Gap of a frustration-free condensate with 3 modes

N bosons with annihilators a, b, c have the Hamiltonian H/N, where H = B₁†B₁ + 2B₂†B₂ + 2B₃†B₃ + B₄†B₄ and
B₁ = a² − bc
B₂ = ab − bc
B₃ = ac − b²
B₄ = b² − c²
Bound the least nonzero level Δ as N → ∞.

All bounds are rounded outwards (lower ones down, upper ones up). The percentage width comes from the printed bounds.

H is a sum of positive terms hᵢⱼ, one for each pair of particles. On monomials in the creation operators it acts by differentiation, and is an integer matrix. Two particles: H = [[2,0,−1], [0,2,−2], [−2,−2,3]] on a²,ab,bc; H = [[2,−4,0], [−2,6,−2], [0,−2,2]] on ac,b²,c². So a pair term has norm 8.

Upper bounds. A condensate φ on which every B vanishes has zero energy. Move one boson to an eigenvector of the weighted sum of ∇B∇Bᵀ/|φ|². That state is an eigenstate of H/N up to an error of order 1/√N, so each nonzero eigenvalue x is at least Δ. For example, by amplitudes a:b:c,
1:1:1 has [[8,−6,−2], [−6,13,−7], [−2,−7,9]]/3, x(3x² − 30x + 68) = 0, so Δ ≤ (15 − √21)/3 ≤ 3.4725.

Lower bounds. H² sums products of pair terms that coincide (≥ 0), share one particle (T) or are disjoint (R ≥ 0). If T + tR ≥ κH for n particles and some fixed t, averaging over the n-subsets of N particles gives T + tR(n − 3)/(N − 3) ≥ κH(N − 2)/(n − 2). For large N the left side is at most H², so Δ ≥ κ/(n − 2). For n = 3, κ is the least generalized eigenvalue away from the zero mode. On the class of connected states on which H acts:
a³,a²b,a²c,ab²,abc,ac²,b³,b²c,bc²,c³: H = [[6,0,0,0,−1,0,0,0,0,0], [0,6,0,0,−2,0,0,−2,0,0], [0,0,6,−4,0,0,0,0,−2,0], [0,0,−4,10,0,−2,0,−4,0,0], [−6,−4,0,0,7,0,−12,0,−4,0], [0,0,0,−2,0,6,0,−4,0,0], [0,0,0,0,−2,0,18,0,−2,0], [0,−2,0,−4,0,−4,0,12,0,−6], [0,0,−2,0,−2,0,−6,0,8,0], [0,0,0,0,0,0,0,−2,0,6]], T = [[24,0,0,0,−8,0,12,0,4,0], [0,26,0,4,−16,8,24,−26,8,12], [0,0,26,−32,2,0,12,16,−18,0], [0,4,−32,72,0,0,0,−60,8,24], [−48,−32,4,0,60,0,−180,8,−24,0], [0,8,0,0,0,24,0,−32,0,0], [12,8,4,0,−30,0,216,0,−28,0], [0,−26,16,−60,4,−32,0,114,0,−60], [12,8,−18,8,−12,0,−84,0,50,0], [0,4,0,8,0,0,0,−20,0,24]], κ = −2.192
That proves nothing.

Lower bounds on Δ as n grows. Knabe's version uses only the n-particle gap ε and the pair term's norm, and the other columns are κ/(n − 2):
n | largest matrix | gap ε of H ≥ | Knabe (ε − 8)/(n − 2) | t = 0 | t = 1 | t = 100 | seconds
3 | 10 | 1.324 | none | fails (≈ −2.2) | fails (≈ −2.2) | fails (≈ −2.2) | 0.02
4 | 15 | 3.483 | none | fails (≈ −0.94) | fails (≈ −0.12) | 1.77 | 0.02
5 | 21 | 6.393 | none | fails (≈ −0.19) | 0.903 | 3.459 | 0.02
7 | 36 | 14.62 | 1.324 | 0.507 | 2.19 | 3.4666 | 0.03
10 | 66 | 30.68 | 2.835 | 0.906 | 3.26 | 3.4692 | 0.04
15 | 136 | 48.08 | 3.08 | 1.17 | 3.34 | 3.4705 | 0.09
25 | 351 | 82.83 | 3.25 | 1.35 | 3.403 | 3.4714 | 0.6

So 3.4714 ≤ Δ ≤ 3.4725, a width of 0.032% of the upper bound. A worst state (uncertified) at n = 25, t = 100 has mean composition 34:32:34%, against 33:33:33% (100% in all before rounding) for the best condensate above.